Ground state of a quantum tree with eight Dirichlet ends

The wires are AB, AD, CE, EF, EG, EH, HI, HJ, JK, KM, BO, BO, CO, DO, DO, KO of length 1; AC, JL, IO, IO of length 3. On each, the Hamiltonian is −d²/dx². At an end marked O, ψ = 0. At the vertices A to M, ψ is continuous and its outgoing slopes add up to zero. Bound the lowest level λ₁.

Bounds are rounded outwards (lower ones down, upper ones up), and the tabulated energies are rounded up. Gaps come from the printed bounds.

The total length is 28, and cutting EF, EG, JL or KM would isolate a part from O, so rearrangement onto an interval with one free end gives λ₁ ≥ π²/3136 ≥ 0.00314.

The torsion function w solves −w″ = 1. Its vertex values, named after the vertices, obey Σ(own − neighbour's)/ℓ = Σℓ/2, summed over a vertex's wires, of lengths ℓ:

14A − 6B − 2C − 6D = 15
−2A + 6B = 3
−2A + 14C − 6E = 15
−2A + 6D = 3
−C + 4E − F − G − H = 2
−2E + 2F = 1
−2E + 2G = 1
−2E + 6H − 2I − 2J = 3
−6H + 10I = 21
−6H + 14J − 6K − 2L = 15
−2J + 6K − 2M = 3
−2J + 2L = 9
−2K + 2M = 1

So (A, B, C, D, E, F, G, H, I, J, K, L, M) = (1362, 671, 2253, 671, 3718, 3935, 3935, 3881, 3240, 4034, 2451, 5987, 2668)/434.

wire | ℓ | w, with x from the first end | maximum | ∫w | ∫w²
AB | 1 | 681/217 − 237x/217 − x²/2 | 3.138 at A | 2.425 | 6.096
AC | 3 | 681/217 + 474x/217 − x²/2 | 5.524 at x = 474/217 | 14.744 | 73.855
AD | 1 | 681/217 − 237x/217 − x²/2 | 3.138 at A | 2.425 | 6.096
CE | 1 | 2253/434 + 841x/217 − x²/2 | 8.567 at E | 6.962 | 49.425
EF | 1 | 1859/217 + x − x²/2 | 9.067 at F | 8.900 | 79.235
EG | 1 | 1859/217 + x − x²/2 | 9.067 at G | 8.900 | 79.235
EH | 1 | 1859/217 + 190x/217 − x²/2 | 8.950 at x = 190/217 | 8.838 | 78.122
HI | 1 | 3881/434 − 212x/217 − x²/2 | 8.942 at H | 8.287 | 68.862
HJ | 1 | 3881/434 + 185x/217 − x²/2 | 9.306 at x = 185/217 | 9.202 | 84.688
JK | 1 | 2017/217 − 683x/217 − x²/2 | 9.295 at J | 7.555 | 58.181
JL | 3 | 2017/217 + 3x − x²/2 | 13.795 at L | 36.885 | 458.896
KM | 1 | 2451/434 + x − x²/2 | 6.147 at M | 5.981 | 35.792
BO | 1 | 671/434 − 227x/217 − x²/2 | 1.546 at B | 0.856 | 0.934
BO | 1 | 671/434 − 227x/217 − x²/2 | 1.546 at B | 0.856 | 0.934
CO | 1 | 2253/434 − 1018x/217 − x²/2 | 5.191 at C | 2.679 | 9.424
DO | 1 | 671/434 − 227x/217 − x²/2 | 1.546 at D | 0.856 | 0.934
DO | 1 | 671/434 − 227x/217 − x²/2 | 1.546 at D | 0.856 | 0.934
IO | 3 | 1620/217 − 429x/434 − x²/2 | 7.465 at I | 13.448 | 74.555
IO | 3 | 1620/217 − 429x/434 − x²/2 | 7.465 at I | 13.448 | 74.555
KO | 1 | 2451/434 − 1117x/217 − x²/2 | 5.647 at K | 2.907 | 11.110

For a positive function, the least value of −w″/w is a lower bound (Barta), so λ₁ ≥ 1/max w ≥ 0.07249. As a trial state, w gives λ₁ ≤ ∫w/∫w² ≈ 157.01/1251.9, at most 0.1255.

Grounding one more vertex (ψ = 0 there) gives a lowest level of at most λ₂. The new torsion function peaks at 13.62 for A, 13.75 for B, 12.39 for C, 13.75 for D, 21/2 for E, 12.04 for F, 12.04 for G, 47/6 for H, 10.85 for I, 5.676 for J, 9.849 for K, 7.740 for L and 11.93 for M. With J grounded it has A = 1323/466, B = 337/233, C = 861/233, D = 337/233, E = 1206/233, F = 2645/466, G = 2645/466, H = 852/233, I = 2001/466, K = 1, L = 9/2, M = 3/2 and peaks at F and at G, so Barta gives λ₂ ≥ 0.176.

The energy of w is 157.01/1251.9 ≈ 0.1254, and its variance is 28/1251.9 − 0.1254² ≈ 0.00664. Temple's bound is 0.1254 − 0.00664/(0.176 − 0.1254), which leaves nothing. Each further step solves −v″ = w and replaces w by v. The table gives its energy and variance, and Temple's bound both with λ₂ ≥ 0.176 and with λ₂ ≥ 0.252, which an exact count of levels proves.

step | upper | variance | lower, with 0.176 | with 0.252 | smaller gap/upper | time so far
1 | 0.12543 | 0.00664 | no bound | 0.0729 | 42% | <1 ms
2 | 0.11393 | 0.000319 | 0.1087 | 0.1116 | 2.0% | 3 ms
3 | 0.112391 | 5.1×10⁻⁵ | 0.11158 | 0.11202 | 0.33% | 6 ms
4 | 0.112109 | 9.6×10⁻⁶ | 0.111958 | 0.112040 | 0.062% | 10 ms